Forces and potentials from energy bounds for ¹A₁′, ³E₁′ and ¹E₁′ in two electrons on five charges 3/2 (regular pentagon, R = 1.5 bohr)

Two electrons move in the continuum around fixed point charges: X(1), X(2), X(3), X(4) and X(5) go round a regular pentagon of side R, where R = 1.5. In atomic units Ĥ = h₁ + h₂ + 1/r₁₂, with h = −∇²/2 − (3/2)/r_X(1) − (3/2)/r_X(2) − (3/2)/r_X(3) − (3/2)/r_X(4) − (3/2)/r_X(5). Energies omit the Coulomb energy among the centres, 5·(9/4)/1.5 + 5·(9/4)/2.427 ≈ 12.135. The point group is D5h, with X(1) at (1.28, 0, 0) and the others placed by symmetry. In each of the sectors ¹A₁′ (totally symmetric), ³E₁′ (transforming like x) and ¹E₁′, the levels are E₀ ≤ E₁ ≤ …, with each multiplet counted once. What does an enclosure of E₀ prove about the exact state?

Bounds are rounded outwards (lower ones and ρ down, upper ones up), and the factor 2λ + 2c − s is rounded up. Relative widths come from the printed numbers.

Certified lower bounds on the levels of h include −5.010 (1a₁′), −4.282 (1e₁′), −3.313 (1e₂′), −2.772 (2a₁′) and −2.137 (2e₁′). Their sums bound the levels of Ĥ, as the repulsion is positive. Bazley's projection, 1/r₁₂ ≥ (Q r₁₂ Q)⁻¹ with Q spanned by the pairs of 31 orbitals, restores part of it:

sector | some low configurations without repulsion | Bazley's E₀ ≥ | Bazley's E₁ ≥
¹A₁′ | (1a₁′)² −10.020, (1e₁′)² −8.564, 1a₁′ 2a₁′ −7.782 | −9.324 | −7.850
³E₁′ | 1a₁′ 1e₁′ −9.292, 1e₁′ 1e₂′ −7.595, 1a₁′ 2e₁′ −7.147 | −8.784 | −7.059
¹E₁′ | 1a₁′ 1e₁′ −9.292, 1e₁′ 1e₂′ −7.595, 1a₁′ 2e₁′ −7.147 | −8.500 | −6.984

A normalized ψ of K correlated Gaussians has λ = ⟨Ĥ⟩ and r = (Ĥ − λ)ψ. Even with half its kinetic energy, h is certified to stay above −6.4. So with T the electrons' kinetic energy and any s > 0, Ĥ + c ≥ (T + s)/2 for c = 12.8 + s/2. Given ρ ≤ E₁ and μ ≥ ⟨r|(Ĥ + c)⁻¹|r⟩, the weighted Temple inequality bounds λ − E₀ by ε = μ(ρ + c)/(ρ − λ). Where Bazley's bound on E₀ is closer, ε is the distance to that. The part χ of ψ orthogonal to the exact state lies above ρ and has ⟨χ|Ĥ − E₀|χ⟩ ≤ ε, so ‖χ‖² ≤ b = ε/(ρ − λ) and ⟨χ|T|χ⟩ ≤ τ = 2ε + (2λ + 2c − s)b. By hydrogen's inequality ⟨χ|1/r|χ⟩ ≤ ‖χ‖‖∇χ‖, its 1/r₁₂ is at most √(bτ), and its Σ1/r over both electrons twice that. For an operator A ≥ 0, √⟨A⟩ obeys the triangle inequality, so the exact mean lies between the two values (√⟨ψ|A|ψ⟩ ± √⟨χ|A|χ⟩)², once the larger is divided by 1 − b. Each step is rounded outwards, with μ covering the rounding of λ, and each ± has one more unit in its last digit for the rounding of the root before it. Each Σ1/r is averaged over equivalent centres.

¹A₁′ has ρ = −7.85, s = 2 and c = 13.8. Some smaller bases give:

K | λ | μ | ε | b | τ | √(T in ψ) ± √τ | exact T
16 | −9.30367 | 0.00204 | 0.00835 | 0.00575 | 0.0570 | 1.473 ± 0.240 | [1.5, 3.0]
32 | −9.30431 | 0.000305 | 0.00125 | 0.000860 | 0.00852 | 1.4732 ± 0.0925 | [1.90, 2.46]
64 | −9.304412 | 2.84×10⁻⁵ | 0.000117 | 8.05×10⁻⁵ | 0.000798 | 1.4733 ± 0.0284 | [2.08, 2.26]

At K = 128 (84 s), λ = −9.3044219 and μ = 2.73×10⁻⁶. Rounding up, ε = 0.0000112, b = 0.0000112/1.4544219 = 7.71×10⁻⁶, τ = 2·0.0000112 + 7.00·7.71×10⁻⁶ = 7.64×10⁻⁵ and √(bτ) = 2.43×10⁻⁵.

A | mean in ψ | its root ± √(bound in χ) | exact mean | relative width
T | 2.170537 | 1.47327 ± 0.00876 | [2.144, 2.197] | 2.4%
1/r₁₂ | 0.648930 | 0.80556 ± 0.00494 | [0.640, 0.657] | 2.6%
Σ1/r_X(1) | 1.616519 | 1.27142 ± 0.00699 | [1.598, 1.635] | 2.3%

³E₁′ has ρ = −7.059, s = 2 and c = 13.8. Some smaller bases give:

K | λ | μ | ε | b | τ | √(T in ψ) ± √τ | exact T
16 | −8.7760 | 0.00387 | 0.0080 | 0.00466 | 0.0536 | 1.692 ± 0.233 | [2.1, 3.8]
32 | −8.77740 | 0.000538 | 0.00212 | 0.00124 | 0.0143 | 1.693 ± 0.121 | [2.47, 3.30]
64 | −8.777582 | 6.32×10⁻⁵ | 0.000248 | 0.000145 | 0.00167 | 1.6927 ± 0.0410 | [2.72, 3.01]

At K = 128 (80 s), λ = −8.7776040 and μ = 7.45×10⁻⁶. Rounding up, ε = 0.0000293, b = 0.0000293/1.7186040 = 1.71×10⁻⁵, τ = 2·0.0000293 + 8.05·1.71×10⁻⁵ = 0.000197 and √(bτ) = 5.81×10⁻⁵.

A | mean in ψ | its root ± √(bound in χ) | exact mean | relative width
T | 2.86525 | 1.6927 ± 0.0142 | [2.817, 2.914] | 3.4%
1/r₁₂ | 0.498805 | 0.70626 ± 0.00764 | [0.488, 0.510] | 4.4%
Σ1/r_X(1) | 1.61889 | 1.2724 ± 0.0109 | [1.591, 1.647] | 3.5%

¹E₁′ has ρ = −6.984, s = 2 and c = 13.8. Some smaller bases give:

K | λ | μ | ε | b | τ | √(T in ψ) ± √τ | exact T
16 | −8.4551 | 0.00592 | 0.0275 | 0.0187 | 0.218 | 1.662 ± 0.468 | [1.4, 4.7]
32 | −8.45720 | 0.00111 | 0.00514 | 0.00349 | 0.0407 | 1.663 ± 0.203 | [2.1, 3.5]
64 | −8.457595 | 0.000151 | 0.000699 | 0.000475 | 0.00553 | 1.6635 ± 0.0745 | [2.52, 3.03]

At K = 128 (77 s), λ = −8.4576431 and μ = 1.73×10⁻⁵. Rounding up, ε = 0.0000801, b = 0.0000801/1.4736431 = 5.44×10⁻⁵, τ = 2·0.0000801 + 8.69·5.44×10⁻⁵ = 0.000633 and √(bτ) = 0.000186.

A | mean in ψ | its root ± √(bound in χ) | exact mean | relative width
T | 2.76717 | 1.6635 ± 0.0253 | [2.68, 2.86] | 6.5%
1/r₁₂ | 0.75132 | 0.8668 ± 0.0138 | [0.727, 0.776] | 6.5%
Σ1/r_X(1) | 1.59682 | 1.2637 ± 0.0194 | [1.548, 1.647] | 6.2%

The total energy E is E₀ ∈ [λ − ε, λ] plus the centres' own [12.1352, 12.1353]. The virial theorem gives the force on a uniform stretch, −R dE/dR = E + ⟨T⟩:

state | E | E + ⟨T⟩ | dE/dR | the frame tends to
¹A₁′ | [2.8307, 2.8309] | [4.9747, 5.0279] | [−3.352, −3.316] | expand
³E₁′ | [3.3575, 3.3577] | [6.1745, 6.2717] | [−4.182, −4.116] | expand
¹E₁′ | [3.6774, 3.6777] | [6.3574, 6.5377] | [−4.36, −4.23] | expand

The exact means are ordered (with overlapping ones in braces) as follows.
T: ¹A₁′ < {¹E₁′, ³E₁′}
1/r₁₂: ³E₁′ < ¹A₁′ < ¹E₁′
Σ1/r_X(1): {¹E₁′, ³E₁′, ¹A₁′}